Bounds on the charge gap of a 10-site piece of the triangular lattice in the Hubbard model

The sites, with one orbital each, lie on a triangular grid:

   1   2   3
 4   5   6   7
   8   9  10

The 19 nearest-neighbour bonds are 1–2–3, 4–5–6–7, 8–9–10, 1–4, 1–5, 2–5, 2–6, 3–6, 3–7, 4–8, 5–8, 5–9, 6–9, 6–10 and 7–10. The Hamiltonian is H = −Σ tᵢⱼhᵢⱼ + U Σ nᵢ↑nᵢ↓, where hᵢⱼ = Σσ (c†ᵢσ cⱼσ + h.c.) hops along a bond. The hopping tᵢⱼ is −0.5 on 1–2, 2–3, 8–9 and 9–10, and −1 on the other bonds, with U = 8.

E(N) is the lowest energy of this finite lattice model with N electrons and any spin. We bound Δ = E(11) + E(9) − 2E(10).

Bounds are rounded outwards (lower ones down, upper ones up). Differences and percentages come from the printed numbers.

The one-electron levels are −2, −1.811, −1.442, −1.303, −0.707, 0, 0.454, 0.707, 2.303 and 3.799, so 10 free electrons close a shell below a gap of 0.707. Site by site, the frontier orbitals are (0.35, −0.50, 0.35, 0, 0, 0, 0, −0.35, 0.50, −0.35) at −0.707 and (0.50, 0, −0.50, 0, 0, 0, 0, −0.50, 0, 0.50) at 0.

energy | N = 9 | N = 10 | N = 11 | second difference
free electrons | −13.819 | −14.526 | −14.526 | 0.707
least interaction energy | 0 | 0 | 8 | 8
best determinant found (upper bounds) | −4.651 | −2.901 | 2.732 | 3.883
Lanczos vector (upper bounds) | −5.711 | −3.658 | 1.315 | 2.920

The Lanczos vectors have spins 1/2, 1 and 1/2. To prove Δ > 0, lower bounds on E(9) and E(11) must add up to more than 2×(−3.658) = −7.316. For each N we minimize ⟨H⟩ over moments for which ⟨A†B⟩ is a positive semidefinite matrix and ⟨A†(Σnᵢ − N)⟩ = 0, averaging over the four permutations of the sites that preserve H, and verify the dual solution in interval arithmetic. For N = 9 and 11 every multiplet has a member with total Sᶻ = ½, so that is fixed too. Rung 0 draws A and B from 1, cᵢσ, nᵢ, nᵢ↑nᵢ↓, cᵢ↑cᵢ↓ and the spins Sᵢ, and each later rung adds a family, all together with adjoints, spin-rotated images and i ↔ j.

rung | added | most moments | seconds | E(9) ≥ | E(10) ≥ | E(11) ≥ | Δ ≥ | Δ ≤
0 | – | 202 | 0.3 | −13.455 | −14.098 | −6.526 | −12.665 | 23.800
1 | nᵢ↓cᵢ↑ on the 10 sites | 286 | 0.3 | −8.113 | −5.914 | −0.238 | −1.035 | 7.432
2 | Sᶻᵢcⱼ↑ + S⁻ᵢcⱼ↓ on the 19 bonds | 964 | 2.2 | −6.671 | −4.421 | 0.565 | 1.210 | 4.446
3 | Sᶻᵢcₖ↑ + S⁻ᵢcₖ↓ on the 19 pairs i, k two bonds apart | 2233 | 17 | −6.500 | −4.032 | 0.897 | 1.713 | 3.668
4 | Sᵢ×Sⱼ on the 19 bonds | 2342 | 20 | −6.500 | −4.032 | 0.897 | 1.713 | 3.668
5 | S⁺ᵢcⱼ↓ on the 19 bonds | 3721 | 68 | −6.485 | −4.032 | 0.912 | 1.743 | 3.668

Rung 2 is the first to prove Δ > 0. By the last, 10 electrons are favoured over both 9 and 11 for every chemical potential between −3.658 + 6.485 = 2.827 and 0.912 + 3.658 = 4.570. From rung 2 on, the interaction provably widens the free gap of 0.707. Rung 3 shows that the determinants' 3.883 is too high. The last brackets on the three energies are 0.774, 0.374 and 0.403 wide, which makes that on Δ 1.925 wide, or 66% of the trial states' |Δ|.

Rung 4 gives these bounds when it is told less about the sector.

rung 4 with | E(9) ≥ | E(10) ≥ | E(11) ≥ | Δ ≥ | Δ ≤
no condition on Sᶻ | −6.520 | −4.032 | 0.879 | 1.675 | 3.668
only ⟨Σnᵢ⟩ = N | −6.520 | −4.032 | 0.879 | 1.675 | 3.668

These are some of the last rung's uncertified moments, with the symmetry-averaged trial states' in brackets.

moment | N = 9 | N = 10 | N = 11
⟨n₁⟩ | 0.910 (0.924) | 1.000 (1.008) | 1.062 (1.054)
⟨n₂⟩ | 0.893 (0.862) | 0.996 (1.001) | 1.084 (1.083)
⟨n₄⟩ | 0.908 (0.932) | 1.000 (0.994) | 1.084 (1.086)
⟨n₅⟩ | 0.878 (0.858) | 1.004 (0.989) | 1.207 (1.223)
Σ⟨nᵢ↑nᵢ↓⟩ | 0.255 (0.279) | 0.466 (0.373) | 1.345 (1.357)

Around other electron numbers, rung 4 gives:

N | E(N) ≥ | E(N) ≤ | Δ ≥ | trial Δ | Δ ≤
6 | −8.166 | −7.609 | – | – | –
7 | −8.270 | −7.719 | −0.493 | 0.682 | 1.784
8 | −7.765 | −7.147 | −0.476 | 0.864 | 2.100
9 | −6.500 | −5.711 | −0.375 | 0.617 | 2.195
10 | −4.032 | −3.658 | 1.713 | 2.920 | 3.668
11 | 0.897 | 1.315 | 0.427 | 1.308 | 2.144
12 | 7.089 | 7.596 | −0.219 | 0.672 | 1.686
13 | 14.076 | 14.549 | −0.544 | 0.254 | 1.200
14 | 21.465 | 21.756 | – | – | –